Magnetization steps of spins 1 on a sawtooth ring of 5 triangles

All 10 sites have spin s = 1. H = Σ J Sᵢ·Sⱼ over 15 bonds:
J = 2 on 1–3, 1–9, 3–5, 5–7, 7–9
J = 1 on 1–2, 1–10, 2–3, 3–4, 4–5, 5–6, 6–7, 7–8, 8–9, 9–10
Bound the lowest energy E(S) of each total spin. With M the total Sᶻ, which M are provably the ground state's in H − hM?

Bounds on E(S) are rounded outwards (lower ones down, upper ones up), and the largest ε is rounded up. Gaps, steps and percentages come from the printed numbers.

The polarized state has E(10) = 10×1 + 5×2 = 20. A magnon Σ uᵢS⁻ᵢ lowers this by ε if εuᵢ = Σⱼ J sⱼ(uᵢ − uⱼ). Here Σⱼ J sⱼ is 6 on {1,3,5,7,9} and 2 on {2,4,6,8,10}, which leads to ε(ε − 4)(ε⁴ − 18ε³ + 101ε² − 200ε + 125)² = 0. The largest ε is the top root of ε⁴ − 18ε³ + 101ε² − 200ε + 125, just under 9.2885 (2-fold). With each spin split into 2s spins 1/2, magnons are bosons whose hard cores and SᶻSᶻ repulsion (J > 0) only raise the energy, so E(10 − k) ≥ 20 − 9.2885k, and ε is the saturation field.

For S = 5, split H − 2M into solvable pieces, whose minima add up to a lower bound. S(A) sums the spins on the sites A, and a ⊗ b → c gives the sizes of two spins and of their sum. M′ is a piece's own M:
  0.5 S₁·S(3,9) is least at 1 ⊗ 2 → 1: 0.5×(−3) = −1.5; likewise S₃·S(1,5), S₅·S(3,7), S₇·S(5,9) and S₉·S(1,7)
  0.5 S(1,2,3)² − M′ is least at spin 0: 0.5×0 − 1×0 = 0; likewise S(1,9,10)², S(3,4,5)², S(5,6,7)² and S(7,8,9)²
Bonds in several pieces get their full J: 1 + 2×0.5 = 2 on 1–3 (and bonds equivalent by symmetry). The pieces' fields total 2×1 = 2 on 1, 3, 5, 7, 9; 1 on 2, 4, 6, 8, 10. The field missing on single spins costs at most 5×1×1 = 5. Subtract the squares' s(s+1) terms, 15. The sum is −5×1.5 − 5 − 15 = −27.5, so at M = S, E(S) ≥ −27.5 + 2S.

A moment bound minimizes ⟨H⟩ requiring only ⟨O†O⟩ ≥ 0 for spin polynomials O of a given degree (at degree 3, scalars and vectors on connected sites), and that S² acts as S(S+1) in the moments used. From degree 2 it also uses two facts about a sector's lowest state: ⟨[H, Sᵢ·Sⱼ×Sₖ]⟩ = 0, and ⟨[O, [H, O]]⟩ ≥ 0 for O = Σ c Sᵢ·Sⱼ. At S = 5 the sizes are 7 (<0.1 s), 128 (0.1 s) and 519 (0.5 s) moments. Certified bounds on E(S), with the pieces retuned for each S:
S | multiplets | magnons ≥ | pieces ≥ | degree 1 ≥ | degree 2 ≥ | degree 3 ≥ | trial ≤
9 | 9 | 10.711 | 10.000 | −5.562 | 10.148 | 10.705 | 10.712
8 | 45 | 1.423 | 0.000 | −11.319 | 1.835 | 2.200 | 2.614
7 | 155 | −7.866 | −8.000 | −15.682 | −4.956 | −4.586 | −4.073
6 | 405 | −17.154 | −13.500 | −18.711 | −10.165 | −9.871 | −9.486
5 | 837 | −26.443 | −17.500 | −20.554 | −13.809 | −13.625 | −13.544
4 | 1398 | −35.731 | −19.500 | −21.521 | −15.499 | −15.164 | −14.681
3 | 1890 | −45.020 | −21.500 | −21.990 | −16.160 | −15.738 | −15.198
2 | 2025 | −54.308 | −22.500 | −22.215 | −16.258 | −15.877 | −15.413
1 | 1585 | −63.597 | −22.500 | −22.320 | −16.247 | −15.894 | −15.532
0 | 603 | −72.885 | −22.500 | −22.361 | −16.215 | −15.878 | −15.614

Relative to the spectrum's width, about 20 + 15.614 = 35.614, the worst gaps to the trial energies are 161% for magnons (at S = 0), 20% for pieces (at S = 2), 46% for degree 1 (at S = 9), 2.7% for degree 2 (at S = 3) and 1.5% for degree 3 (at S = 3).

M = S is lowest wherever its trial energy − hS is below the lower bound − hS′ of every other spin S′. That proves these steps below saturation:
  M = 5 between h = −13.544 + 15.164 = 1.62 and −9.871 + 13.544 = 3.673
  M = 6 between h = −9.486 + 13.625 = 4.139 and −4.586 + 9.486 = 4.9
  M = 7 between h = −4.073 + 9.871 = 5.798 and 2.2 + 4.073 = 6.273
  M = 8 between h = 2.614 + 4.586 = 7.2 and 10.711 − 2.614 = 8.097
  M = 9 between h = 10.712 − 2.2 = 8.512 and 20 − 10.712 = 9.288
The widest of these, at 1/2 of the full M, spans 22% of the saturation field. The table leaves M = 0, 1, 2, 3 and 4 undecided.